Two-electron density-matrix bounds for cyanogen iodide (ICN), (16e, 12o)

The model geometry is linear, with these bond lengths in Å: C–I 2.00; C–N 1.16. H is the Coulomb Hamiltonian of 16 electrons in the 12 natural orbitals of a ¹A₁ CASSCF/def2-SVP (core potential on I) solution, with 11 inner orbitals (6 a₁, 1 a₂, 2 b₁, 2 b₂) kept full. This finite model is defined by its integrals in double precision, and its lower bounds say nothing about the continuum.

Orbitals (C2v labels; main atomic weights):
1 (a₁): I 5sσ
2 (b₁), 3 (b₂): I 5pπ
4 (a₁): mainly s (σ); N 2s 77%, C 2p 8%
5 (a₁): σ(C–N); N 2p 68%, C 2s 19%
6 (a₁): σ(C–I); I 5p 45%, C 2p 30%
7 (b₁), 8 (b₂): π(C–N); N 2p 53%, C 2p 47%
9 (b₁), 10 (b₂): π*(C–N); C 2p 50%, N 2p 47%
11 (a₁): σ*(C–I); I 5p 46%, C 2s 34%
12 (a₁): σ*(C–N); C 2p 36%, N 2p 21%, N 2s 21%

The determinant Φ with occupations |222222220000⟩ lies at −388.8537 hartree. E is H's lowest singlet eigenvalue, in millihartree (mEh) from there, and −E will be called the correlation energy. How closely does each positivity condition bound E, and what does it forbid?

Energy bounds are rounded outwards (lower ones down, upper ones up). The gaps and percentages that follow come from the printed numbers, and are rounded down where marked ≥.

⟨H⟩ is linear in the one- and two-electron density matrices (the moments), so its minimum under conditions that every state obeys is a lower bound, here certified in interval arithmetic. The minimizing moments are called the optimum. With annihilators a, occupations n = a†a and their total N, ⟨B†B⟩ ≥ 0 for any linear combination B of monomials aa (D), a†a† (Q) or a†a (G). For aaa (T1) or a†aa (T2), the three-electron terms cancel in ⟨B†B + BB†⟩ ≥ 0. The moments are spin-invariant, and obey the sum rules ⟨X(N − 16)⟩ = ⟨XS_z⟩ = 0 for X = 1 or a†a. So the 16 electrons form 36 singlet and 84 triplet pairs, and the 8 holes 10 and 18. The 1,599 distinct moments fill blocks of these sizes.
operators | A₁ | A₂ | B₁ | B₂
D, Q, spin 0 | 33 | 9 | 18 | 18
D, Q, spin 1 | 21 | 9 | 18 | 18
G, spin 0 | 54 | 18 | 36 | 36
G, spin 1 | 54 | 18 | 36 | 36
T1, spin 1/2 | 178 | 108 | 143 | 143
T1, spin 3/2 | 56 | 54 | 55 | 55
T2, spin 1/2 | 540 | 324 | 432 | 432
T2, spin 3/2 | 234 | 162 | 198 | 198

H couples Φ by V = 249 mEh to a function with occupations |222222111100⟩ that lies Δ = 1192 above it, so those two alone reach about Δ/2 − √(V² + Δ²/4) = −50. Full CI (18,153 ¹A₁ functions) gives a state Ψ with the leading weights |222222220000⟩ 0.906, |222222111100⟩ 0.019, |222222022000⟩ 0.015, |222222200200⟩ 0.015, |222220220020⟩ 0.0088, |222212121001⟩ 0.0032 and occupations 1.999, 1.997, 1.997, 1.993, 1.979, 1.966, 1.936, 1.936, 0.070, 0.070, 0.040, 0.017. Ψ proves E ≤ −162.420 and is numerically exact, so a lower bound's gap to that is its own slack. Among cheaper upper bounds, CISD (173 functions) gives −148.4, CISDT (1,093 functions) gives −149.9 and CISDTQ (4,305 functions) gives −161.88.

In the ladder, Pauli caps each spin orbital at one electron. An eigenvalue is the least value of a condition's mean square over B with coefficients of norm 1, and the last column has those below −10⁻⁵ of the next two conditions, at each optimum.
conditions | E ≥ | gap | gap over −E | seconds | eigenvalues
D | −25962 | 25799.58 | 15884% | 2.0 | Q −7.0, G −56
D+Pauli | −17545 | 17382.58 | 10702% | 2.6 | Q −1.0, G −14
DQ | −1326 | 1163.58 | 716% | 2.2 | G −2.3, T1 −0.41
DG | −216.5 | 54.08 | 33% | 3.6 | Q −0.078, T1 −0.071
DQG | −183.7 | 21.28 | 13% | 3.7 | T1 −0.0093, T2 −0.013
DQG+T1 | −174.84 | 12.42 | 7.6% | 8.5 | T2 −0.0052
DQG+T2 | −163.709 | 1.289 | 0.79% | 78 | –
DQG+T1+T2 | −163.709 | 1.289 | 0.79% | 94 | –

D alone lets orbital 1 [I 5sσ] hold 7.76 electrons, and Pauli closes 33% of the D gap.

The D+Pauli optimum violates Q, for example on orbitals 1 [I 5sσ] and 2 [I 5pπ]. For B = a†₁↑a†₂↓, B†B = (1−n₁↑)(1−n₂↓) = 1 − n₁↑ − n₂↓ + n₁↑n₂↓ has the rounded mean 0.000 in Ψ, but −0.994 in that optimum. In all, Q closes 93% of the D+Pauli gap. Imposing this inequality alone gives E ≥ −16692, or 5.3% of the gain from Q. All of Q on these 2 orbitals gives E ≥ −16188, or 8.4% of that gain.

The DQ optimum violates G, for example on orbitals 7 [π(C–N)] and 9 [π*(C–N)]. Take B₁ = a†₉↓a₇↓ and B₂ = a†₇↑a₉↑.
rounded mean of | Ψ | DQ
B₁†B₁ = n₇↓(1−n₉↓) = n₇↓ − n₇↓n₉↓ | 0.962 | 0.446
B₂†B₂ = (1−n₇↑)n₉↑ = n₉↑ − n₇↑n₉↑ | 0.030 | 0.023
B₁†B₂ = a†₇↓a₉↓a†₇↑a₉↑ = a†₇↑a†₇↓a₉↓a₉↑ | −0.125 | −0.469
In the last column the cross term's size exceeds the Cauchy–Schwarz limit √(0.446×0.023) = 0.101. For B = B₁ + B₂, ⟨B†B⟩ = 0.446 + 0.023 − 2×0.469 = −0.469, against 0.742 in Ψ. In all, G closes 98% of the DQ gap. Imposing this 2×2 block alone gives E ≥ −1323, or 0.3% of the gain from G. All of G on these 2 orbitals gives E ≥ −1323, or 0.3% of that gain.

The DG optimum violates Q, for example on orbitals 6 [σ(C–I)] and 11 [σ*(C–I)]. For B = a†₆↑a†₁₁↑, B†B = (1−n₆↑)(1−n₁₁↑) = 1 − n₆↑ − n₁₁↑ + n₆↑n₁₁↑ has the mean 0.004 in Ψ, but −0.008 in that optimum. In all, Q closes 61% of the DG gap. Imposing this inequality alone gives E ≥ −214.9, or 4.9% of the gain from Q. All of Q on these 2 orbitals gives E ≥ −214.9, or 4.9% of that gain.

The DQG optimum violates T1, for example on orbitals 5 [σ(C–N)], 6 [σ(C–I)], 11 [σ*(C–I)] and 12 [σ*(C–N)]. Take B₁ = a₁₂↑a₁₁↑a₅↑ and B₂ = a₁₂↑a₁₁↑a₆↑ (braces are anticommutators).
rounded mean of | Ψ | DQG
{B₁†, B₁} = n₅↑n₁₁↑n₁₂↑ + (1−n₅↑)(1−n₁₁↑)(1−n₁₂↑) = 1 − n₅↑ − n₁₁↑ − n₁₂↑ + n₅↑n₁₁↑ + n₅↑n₁₂↑ + n₁₁↑n₁₂↑ | 0.0020 | 0.0032
{B₂†, B₂} = n₆↑n₁₁↑n₁₂↑ + (1−n₆↑)(1−n₁₁↑)(1−n₁₂↑) | 0.0019 | 0.0017
{B₁†, B₂} = [n₁₁↑n₁₂↑ − (1−n₁₁↑)(1−n₁₂↑)]a†₅↑a₆↑ = −(1 − n₁₁↑ − n₁₂↑)a†₅↑a₆↑ | 0.0015 | 0.0036
In the last column the cross term's size exceeds the Cauchy–Schwarz limit √(0.0032×0.0017) = 0.0023. For B = B₁ − B₂, ⟨B†B + BB†⟩ = 0.0032 + 0.0017 − 2×0.0036 = −0.0023, against 0.0009 in Ψ. In all, T1 closes 42% of the DQG gap. Imposing this 2×2 block alone gains next to nothing. All of T1 on these 4 orbitals gives E ≥ −183.1, or 6.8% of the gain from T1.

The DQG optimum violates T2, for example on orbitals 6 [σ(C–I)], 7 [π(C–N)], 9 [π*(C–N)] and 11 [σ*(C–I)]. Take B₁ = a†₇↓a₉↑a₆↑ and B₂ = a†₆↓a₁₁↑a₆↑.
rounded mean of | Ψ | DQG
{B₁†, B₁} = n₆↑(1−n₇↓)n₉↑ + (1−n₆↑)n₇↓(1−n₉↑) = n₇↓ − n₆↑n₇↓ + n₆↑n₉↑ − n₇↓n₉↑ | 0.0324 | 0.0319
{B₂†, B₂} = n₆↑(1−n₆↓)n₁₁↑ + (1−n₆↑)n₆↓(1−n₁₁↑) | 0.0036 | 0.0015
{B₁†, B₂} = −[n₆↑ + (1−n₆↑)]a†₆↓a†₉↑a₁₁↑a₇↓ = −a†₆↓a†₉↑a₁₁↑a₇↓ | 0.0058 | 0.0103
In the last column the cross term's size exceeds the Cauchy–Schwarz limit √(0.0319×0.0015) = 0.0069. For B = B₁ − 3B₂, ⟨B†B + BB†⟩ = 0.0319 + 9×0.0015 − 6×0.0103 = −0.0164, against 0.0300 in Ψ. In all, T2 closes 94% of the DQG gap. Imposing this 2×2 block alone gains next to nothing. All of T2 on these 4 orbitals gives E ≥ −183.5, or 1.0% of the gain from T2.

The DQG+T1 optimum violates T2, for example on orbitals 1 [I 5sσ], 7, 8 [π(C–N)] and 9, 10 [π*(C–N)]. Take B₁ = a†₁↓a₁₀↑a₉↑ and B₂ = a†₁↓a₈↑a₇↑.
rounded mean of | Ψ | DQG+T1
{B₁†, B₁} = (1−n₁↓)n₉↑n₁₀↑ + n₁↓(1−n₉↑)(1−n₁₀↑) = n₁↓ − n₁↓n₉↑ − n₁↓n₁₀↑ + n₉↑n₁₀↑ | 0.9338 | 0.9274
{B₂†, B₂} = (1−n₁↓)n₇↑n₈↑ + n₁↓(1−n₇↑)(1−n₈↑) | 0.0045 | 0.0029
{B₁†, B₂} = [(1−n₁↓) + n₁↓]a†₉↑a†₁₀↑a₈↑a₇↑ = a†₉↑a†₁₀↑a₈↑a₇↑ | −0.0486 | −0.0543
In the last column the cross term's size exceeds the Cauchy–Schwarz limit √(0.9274×0.0029) = 0.0519. For B = B₁ + 15B₂, ⟨B†B + BB†⟩ = 0.9274 + 225×0.0029 − 30×0.0543 = −0.0491, against 0.4883 in Ψ. In all, T2 closes 90% of the DQG+T1 gap. Imposing this 2×2 block alone gains next to nothing. All of T2 on these 5 orbitals gains next to nothing.

The optima's moments, here and above, are uncertified. In this selection, n with no arrow counts both spins, and S is an orbital's spin.
rounded mean of | Ψ | DQG+T1+T2 | DQG+T1 | DQG | DQ
n₁ | 1.999 | 1.999 | 1.999 | 1.999 | 1.996
n₂, n₃ | 1.997 | 1.997 | 1.994 | 1.996 | 1.943
n₄ | 1.993 | 1.993 | 1.991 | 1.989 | 1.375
n₅ | 1.979 | 1.978 | 1.975 | 1.972 | 1.451
n₆ | 1.966 | 1.965 | 1.963 | 1.958 | 1.784
n₇, n₈ | 1.936 | 1.934 | 1.928 | 1.925 | 1.430
n₉, n₁₀ | 0.070 | 0.072 | 0.078 | 0.084 | 0.585
n₁₁ | 0.040 | 0.041 | 0.052 | 0.053 | 0.976
n₁₂ | 0.017 | 0.018 | 0.019 | 0.021 | 0.502
a†₉↑a†₉↓a₇↓a₇↑ | −0.125 | −0.126 | −0.129 | −0.129 | −0.469
a†₁₁↑a†₁₁↓a₆↓a₆↑ | −0.096 | −0.096 | −0.096 | −0.102 | −0.026
a†₁₂↑a†₁₂↓a₅↓a₅↑ | −0.033 | −0.033 | −0.040 | −0.055 | −0.096
S₇·S₉ | −0.016 | −0.015 | −0.017 | −0.016 | 0.194
S₇·S₈ | −0.008 | −0.008 | −0.010 | −0.014 | 0.025

So −163.709 ≤ E ≤ −162.420. CISD provably holds at least 148.4/183.7 ≥ 80.7% of the correlation energy by DQG, and 148.4/163.709 ≥ 90.6% by DQG+T1+T2.